Weighted clusters for the SU(3) Heisenberg model on the body-centred tetragonal lattice, J = (1, 0.5)

SU(3) spins, each with three colours, sit on the infinite body-centred tetragonal lattice (square layers, each over the squares' centres of the last). Its 3D cell has one site (A), and A(0,0,1) is A shifted by (0,0,1) cells. Each cell's six bonds form two symmetry classes:
class 1, J₁ = 1: A–A(0,0,1), A–A(1,−1,0) (in a layer, making sheets)
class 2, J₂ = 0.5: A–A(1,0,0), A–A(0,1,0), A–A(1,0,1), A–A(0,1,1) (between layers, making a connected net)
H = Σ J Pᵢⱼ counts each bond once. Pᵢⱼ swaps two sites' colours. Bound the ground-state energy per site, e.

Bounds are rounded outwards (lower ones down, upper ones up), and a tiny safety margin can shift even round values. Unless stated otherwise, gaps and percentages come from the printed numbers.

Let p₁, p₂ be the means of ⟨P⟩ over each class. Then e = 2p₁ + 2p₂. The contents of Young diagrams with at most three rows show 4p₁ ≥ −2 on a four-arm star (A, A(0,0,1), A(0,0,−1), A(1,−1,0), A(−1,1,0)) and 4p₁ + 8p₂ ≥ −2 on a twelve-arm star. Multiplying by 0.25 and 0.25 and summing gives e ≥ −1.0000.

Any state bounds e from above. These repeat a unit along the given cell vectors, perhaps with commuting or disjoint gates on top, so that interval arithmetic can evaluate them on the infinite lattice.
optimized unit | repeated by | e ≤
four unentangled spins | (1,1,1) (1,−1,1) (1,−1,−1) | 0.4 + 10⁻⁶
one 9-site cluster | (2,−2,−1) (1,1,0) (1,0,2) | 0.1682
one 9-site cluster joined by three 3-site gates | (2,−2,−1) (1,1,0) (1,0,2) | 0.0362

For Anderson's cluster bound, spread one cell's total couplings, 2 for p₁ and 2 for p₂, over the matching terms in a cluster, to make an operator W. Averaged over its symmetry copies, ⟨W⟩ = e in the ground state, so e ≥ λ for its lowest eigenvalue λ. The weights can be tuned, and other terms added with weights that cancel over equivalent places, since neither changes that average. These are five of 38 clusters tried with tuned weights, each the best trade-off of bound and simplicity in its size range, except IV, picked as a weaker contrast:
I, a class-2 bond with three of its 18 neighbours: A, A(1,0,0), A(0,0,−1), A(0,1,0), A(1,−1,0)
II, a triangle with four of its 22 neighbours: A, A(1,0,0), A(0,1,0), A(0,0,−1), A(0,0,1), A(1,0,1), A(0,1,1)
III, A with eight of its twelve neighbours: A, A(0,0,−1), A(1,−1,0), A(−1,1,0), A(1,0,0), A(0,1,0), A(−1,0,−1), A(0,−1,−1), A(0,0,1)
IV, A with eight of its twelve neighbours: A, A(1,0,0), A(−1,0,0), A(0,1,0), A(0,−1,0), A(1,0,1), A(−1,0,−1), A(0,1,1), A(0,−1,−1)
V, a triangle with eight of its 22 neighbours: A, A(1,0,0), A(0,1,0), A(0,0,−1), A(1,0,1), A(0,1,1), A(1,−1,0), A(−1,1,0), A(−1,0,−1), A(0,−1,−1), A(0,0,1)

The table has certified lower bounds on e, with the number of free weights in brackets. The gap is from a row's best bound to the best trial state's energy, relative to 1.2971, that state's depth below the infinite-temperature energy 4/3.
cluster | sites | bonds by class | equal weights | tuned weights | added pair terms | added three-site terms | gap | seconds
I | 5 | 3+5 | −1.7034 | −1.4445 (6) | none free | −1.3992 (11) | 111% | 0.1
II | 7 | 6+8 | −1.2272 | −1.0850 (3) | none free | −1.0665 (7) | 85% | 0.2
III | 9 | 6+12 | −1.5135 | −0.8156 (5) | −0.8042 (8) | −0.7355 (23) | 59% | 2
IV | 9 | 8+8 | −1.5001 | none free | none free | none free | 118% | 0.1
V | 11 | 9+18 | −1.1408 | −0.6452 (14) | −0.6364 (23) | not run | 52% | 15
On V, tuned weights close 42% of the gap from −1.1408 and added pair terms 0.75%. The 7 sites of II beat the 9 of IV by 0.4336.

Number the sites of V from 1 to 11. Each row's terms share its weight evenly.
for | terms | equal weight | mean in a ground state of that W | tuned weight
p₁ | 1–4 | 2/9 | 0.022 | 0.418
p₁ | 1–7, 1–8 | 4/9 | −0.673 | 0.7842
p₁ | 1–11 | 2/9 | −0.283 | 0.3989
p₁ | 2–3 | 2/9 | −0.487 | 0.0845
p₁ | 2–5, 3–6 | 4/9 | −0.298 | 0.1738
p₁ | 5–6 | 2/9 | −0.648 | 0.0902
p₁ | 9–10 | 2/9 | −0.844 | 0.0504
p₂ | 1–2, 1–3 | 2/9 | 0.264 | 0.5092
p₂ | 1–5, 1–6 | 2/9 | 0.423 | 0.5072
p₂ | 1–9, 1–10 | 2/9 | 0.296 | 0.3777
p₂ | 2–4, 3–4 | 2/9 | −0.322 | 0.1227
p₂ | 2–7, 3–8 | 2/9 | −0.247 | 0.1105
p₂ | 4–9, 4–10 | 2/9 | −0.549 | 0.1273
p₂ | 5–7, 6–8 | 2/9 | 0.031 | 0.1129
p₂ | 5–11, 6–11 | 2/9 | −0.729 | 0.1144
p₂ | 7–10, 8–9 | 2/9 | −0.120 | 0.0181
Equal weights let p₂ be −0.729 on 5–11 but 0.423 on the equivalent 1–5. Tuning gives these two terms the weights 0.057 and 0.25, and both means become 0.031 in a mixture of the tuned W's lowest states. For the Young diagrams [6,4,1], [5,4,2], [5,5,1], [4,4,3], [6,3,2], W's lowest levels are −0.6453, −0.6452, −0.6452, −0.6447, −0.6037, and no other sector goes below the least of them. With these rounded weights, interval Cholesky factorization proves W ≥ −0.6453, so e ≥ −0.6453. The table's −0.6452 comes from a separate certificate, with the weights tuned to seven decimals.

That optimum still tells apart operators that the lattice makes equivalent. Added terms equalize the sets (a), (b) and (c) in turn, each the best of up to four tried, using eight of the nine further free weights.
set | added terms | mean just before its turn | weight
(a) | P on 2–6, 3–5 | 0.634 | 0.0578
(a) | P on 4–7, 4–8 | 0.563 | 0.0017
(a) | P on 7–11, 8–11 | 0.445 | −0.0595
(b) | P on 2–8, 3–7 | 0.578 | −0.009
(b) | P on 2–11, 3–11 | 0.573 | −0.0116
(b) | P on 4–5, 4–6 | 0.577 | 0.022
(b) | P on 5–8, 6–7 | 0.585 | −0.01
(b) | P on 7–9, 8–10 | 0.686 | 0.0477
(b) | P on 9–11, 10–11 | 0.553 | −0.0391
(c) | P on 2–9, 3–10 | 0.486 | 0.0127
(c) | P on 5–10, 6–9 | 0.395 | −0.0127
The 16 earlier weights are now 0.396, 0.7868, 0.4147, 0.0806, 0.173, 0.0929, 0.056, 0.5242, 0.5185, 0.3999, 0.1068, 0.0916, 0.1136, 0.0918, 0.1063, 0.0473. With this rounding, W ≥ −0.6364, so e ≥ −0.6364, a gain of 0.0089. With unrounded weights, the three steps bring 58%, 36% and 6% of the gain.

So −0.6364 ≤ e ≤ 0.0362, which is 0.3638 to 1.0364 below the unentangled state's 0.4.
uncertified mean | optimum of cluster V | best trial state | difference × coefficient in e
p₁ | −0.3514 | −0.2354 | 0.2320
p₂ | 0.0332 | 0.2535 | 0.4406
The last column adds up to 0.6726, which is cluster V's gap.

Retuning cluster III, without added terms, at other values of J₂ gives these bounds, beside its uncertified means:
J₂ | e ≥ | p₁ | p₂
−0.1 | −1.1775 | −0.50 | 0.45
0.1 | −0.9052 | −0.49 | 0.20
0.3 | −0.8010 | −0.43 | 0.05
0.7 | −0.9395 | −0.17 | −0.22
0.9 | −1.1428 | −0.06 | −0.28
1.3 | −1.6467 | 0.04 | −0.33
Used as a trial state at another J₂, the original ground state has energy e + (4p₂)(J₂ − 0.5), which can't be below that row's bound. Since e ≤ 0.0362, J₂ = 1.3 gives p₂ ≥ (−1.6467 − 0.0362)/3.2 ≥ −0.526 and J₂ = −0.1 gives p₂ ≤ (−1.1775 − 0.0362)/(−2.4) ≤ 0.506.